Levels of the one-dimensional well e^(−x²) + 3e^(−3x²), from integrals of the potential

On the whole line, H = −d²/dx² − g v(x), with v = e^(−x²) + 3e^(−3x²). Write its levels as −κ², with κ₁ > κ₂ > …. Bound κ₁ for g = 0.15, 0.6, 1.3, 2.5, 5 and 12, using only integrals of v and its derivatives. Relative errors are in brackets.

Bounds are rounded outwards (lower ones down, upper ones up). Percentages come from the printed numbers.

The Faddeev–Zakharov trace identities say that Σκ = I₁ + m₀, Σκ³ = I₃ − 3m₂, Σκ⁵ = I₅ + 5m₄ and Σκ⁷ = I₇ − 7m₆. The I are the Korteweg–de Vries integrals below, and mₙ = −∫₀^∞ kⁿ ln|t(k)| dk/π, where t is the transmission amplitude. Since |t| ≤ 1, the mₙ are moments of a positive measure, and dropping them gives bounds that alternate in direction.

Here v′ = −2x(1 + 9e^(−2x²))e^(−x²) and v″ = (4x² − 2)e^(−x²) + (108x² − 18)e^(−3x²). Over the whole line, and enclosed in interval arithmetic,
∫v = √π + √3 √π ≈ 4.842434
∫v² = (3 + √2/2 + 3√6/2)√π ≈ 13.08309
∫v³ = (9 + √3/3 + 9√5/5 + 27√7/7)√π ≈ 42.19736
∫v⁴ = (1/2 + 2√6 + 27√2/2 + 27√3/2 + 54√10/5)√π ≈ 145.3876
∫v′² = (9 + √2 + 9√6)√π/2 ≈ 28.76659
∫vv′² = 2(9 + √3/9 + 0.84√5 + 135√7/49)√π ≈ 65.08473
∫v″² = 3(27 + 2√2 + 54√6)√π/4 ≈ 215.4872

I₁ = (1/4)∫gv ≈ 1.21061g
I₃ = (3/16)∫g²v² ≈ 2.45308g²
I₅ = (5/32)∫(g³v³ − g²v′²/2) ≈ 6.59334g³ − 2.24739g²
I₇ = (35/256)∫(g⁴v⁴ − 2g³vv′² + g²v″²/5) ≈ 19.8772g⁴ − 17.7966g³ + 5.89223g²

For g ≤ 1.3 there is exactly one level: I₁ > 0 requires one, a wall at x = 0 removes at most one, and a validated node count finds none on either side of it. So κ₁ lies above I₁ and I₅^(1/5) (if I₅ > 0), and below I₃^(1/3) and I₇^(1/7). Cauchy–Schwarz does better: m₂² ≤ m₀m₄ raises the lower bound, and m₄² ≤ m₂m₆ lowers the upper one. Errors are measured from the middle of the node count's interval.
- g = 0.15: the four integrals are about 0.181592, 0.0551943, −0.0283138 and 0.0825745. So κ₁ is above 0.181 (41%), and below 0.381 (24%) and 0.701 (128%). Cauchy–Schwarz leaves 0.219 (29%) to 0.352 (15%), and node counting gives 0.3070 < κ₁ < 0.3071.
- g = 0.6: the four integrals are about 0.726366, 0.883109, 0.615101 and 0.853222. So κ₁ is above 0.726 (22%) and 0.907 (2.8%), and below 0.960 (2.9%) and 0.978 (4.8%). Cauchy–Schwarz leaves 0.917 (1.7%) to 0.9393 (0.65%), and node counting gives 0.93319 < κ₁ < 0.93320.
- g = 1.3: the four integrals are about 1.57379, 4.14571, 10.6875 and 27.6300. So κ₁ is above 1.573 (2.1%) and 1.60610 (0.0082%), and below 1.60645 (0.014%) and 1.60662 (0.024%). Cauchy–Schwarz leaves 1.60611 (0.0076%) to 1.606312 (0.0049%), and node counting gives 1.606232 < κ₁ < 1.606233.

With any number of levels, κ₁³ ≤ I₃, κ₁⁷ ≤ I₇ and κ₁² ≥ I₅/I₃. If κ₁³ has to exceed I₃/2, then κ₁⁵ + (I₃ − κ₁³)^(5/3) ≥ I₅ is stronger.
- g = 2.5: the four integrals are about 3.02653, 15.3318, 88.9748 and 535.208. So κ₁ is below 2.485 (1.3%) and 2.45352 (0.021%), and above 2.409 (1.8%) and 2.4515 (0.061%). As I₁ exceeds the best upper bound, there are at least two levels. Node counting gives 2.453001 < κ₁ < 2.453002, and numerically κ ≈ 2.453 and 0.7880, whose cubes make up 99% of I₃.
- g = 5: the four integrals are about 6.05305, 61.3270, 767.983 and 10346.0. So κ₁ is below 3.95 (5.7%) and 3.7458 (0.24%), and above 3.53 (5.5%) and 3.73583 (0.027%). As I₁ exceeds the best upper bound, there are at least two levels. Node counting gives 3.736827 < κ₁ < 3.736829, and numerically κ ≈ 3.7368, 2.0846 and 0.37768, whose cubes make up 99.9% of I₃.
- g = 12: the four integrals are about 14.5273, 353.244, 11069.7 and 382270. So κ₁ is below 7.07 (15%) and 6.28 (1.8%), and above 5.59 (9.4%). As I₁ exceeds twice the best upper bound, there are at least three levels. Node counting gives 6.171 < κ₁ < 6.172, and numerically κ ≈ 6.1717, 4.5387, 2.8483 and 1.1481, whose cubes make up 99.99% of I₃.